Temple and Schur bounds for V₅ as a ring of 5 with second-neighbour bonds

Sites 1, 5 are V³⁺ (s = 1); sites 2, 3, 4 are V⁴⁺ (s = 1/2). H = Σ J Sᵢ·Sⱼ over 10 bonds (model values, cm⁻¹):
J = 70 on 2–4
J = 60 on 1–2, 1–4, 2–5, 3–5
J = 40 on 1–3
J = 35 on 4–5
J = 20 on 2–3, 3–4
J = 10 on 1–5
Bound E(S), the lowest energy of total spin S, and find the ground state's spin.

Bounds are rounded outwards (lower ones down, upper ones up), and the squared elements w and the terms of Schur's sum are rounded up. Errors and differences come from the printed numbers.

With S(…) summing spins, H is H₀ = 10 S₁·S₅ + 70 S₂·S₄ + 20 S(2,4)·S₃ + 60 S(1,5)·S(2,3,4) plus V = −20 S₁·S₃ − 25 S₄·S₅. If S(1,5), S(2,4) and S(2,3,4) have spins a, b and c, H₀ has Kambe's levels ε = −25 a(a+1) + 25 b(b+1) − 20 c(c+1) + 30 S(S+1) − 80. Piece by piece,
  −20 S₁·S₃ ≥ −20×1×(1/2) = −10
  −25 S₄·S₅ ≥ −25×(1/2)×1 = −12.5
So V ≥ −10 − 12.5 = −22.5.

By Weyl, a sector's nth level is at least its nth ε − 22.5; ρ is this bound for n = 2. Its first Kambe state has ⟨H⟩ = η ≥ E, where each bond of V adds J × projection factors × the dot product of the groups it joins. V's squared elements w to other states follow from 6j symbols, and only nonzero ones are listed. Temple gives E ≥ η − Σw/(ρ − η) if η < ρ. The Schur complement gives E ≥ L if L < ρ and Σ w/(ε − 22.5 − L) ≤ η − L.

S = 1/2, 6 multiplets: (a, b, c) = (2, 1, 3/2) at ε = −232.5, (1, 1, 3/2) at −132.5, (1, 0, 1/2) at −122.5, (0, 0, 1/2) at −72.5, …
  η = −232.5 − 20×(1/2)×(1/3)×(−9/2) − 25×(1/3)×(1/2)×(−9/2) = −198.75, and ρ = −155.
  To (1, 1, 3/2) at −132.5: w = (−20 + 25)²×5/144 < 0.8681
  To (1, 0, 1/2) at −122.5: w = 25²×5/24 < 130.3
  To (1, 1, 1/2) at −72.5: w = (−2×20 − 25)²×5/72 < 293.5
  Temple: E ≥ −198.75 − 424.6681/43.75 ≥ −208.46.
  Schur: L = −203.69 works, as 0.8681/48.69 + 130.3/58.69 + 293.5/108.69 ≤ 0.018 + 2.221 + 2.701 = 4.94 ≤ 4.94.

S = 3/2, 7 multiplets: (a, b, c) = (2, 1, 3/2) at ε = −142.5, (2, 0, 1/2) at −132.5, (2, 1, 1/2) at −82.5, (1, 1, 3/2) at −42.5, …
  η = −142.5 − 20×(1/2)×(1/3)×(−3) − 25×(1/3)×(1/2)×(−3) = −120, and ρ = −155.
  To (2, 0, 1/2) at −132.5: w = 25²×3/16 < 117.2
  To (2, 1, 1/2) at −82.5: w = (−2×20 + 25)²×1/16 < 14.07
  To (1, 1, 3/2) at −42.5: w = (−20 + 25)²×1/9 < 2.778
  To (1, 0, 1/2) at −32.5: w = 25²×5/48 < 65.11
  To (1, 1, 1/2) at 17.5: w = (−2×20 − 25)²×5/144 < 146.8
  Temple fails, as η ≥ ρ.
  Schur: L = −158.23 works, as 117.2/3.23 + 14.07/53.23 + 2.778/93.23 + 65.11/103.23 + 146.8/153.23 ≤ 36.285 + 0.265 + 0.03 + 0.631 + 0.959 = 38.17 ≤ 38.23.

Diagonalization certifies −202.7159 ≤ E(1/2) ≤ −202.7158. Errors from that upper end, relative to η − E ≈ −198.75 + 202.7158 = 3.9658, with Schur and Ritz keeping the lowest Kambe states exactly:
  Weyl: ≥ −255 (1318%)
  Temple: ≥ −208.46 (145%)
  1 state: ≥ −203.69 (25%), ≤ −198.75 (100%)
  2 states: ≥ −203.70 (25%), ≤ −198.76 (99.7%)
  3 states: ≥ −203.27 (14%), ≤ −200.26 (62%)
  5 states: ≥ −202.7168 (0.025%), ≤ −202.7096 (0.16%)
Schur's bound holds at every size, but need not rise with it.
Second-order perturbation theory, −198.75 − 0.8681/100 − 130.3/110 − 293.5/160 ≈ −201.78, is too high by 24% of η − E.

For other spins Weyl gives E(5/2) ≥ −15 from (2, 1, 3/2), E(7/2) ≥ 195 from (2, 1, 3/2). So S = 1/2 is lowest, by between −158.23 + 202.7158 = 44.4858 and −120 + 202.7159 = 82.7159 cm⁻¹.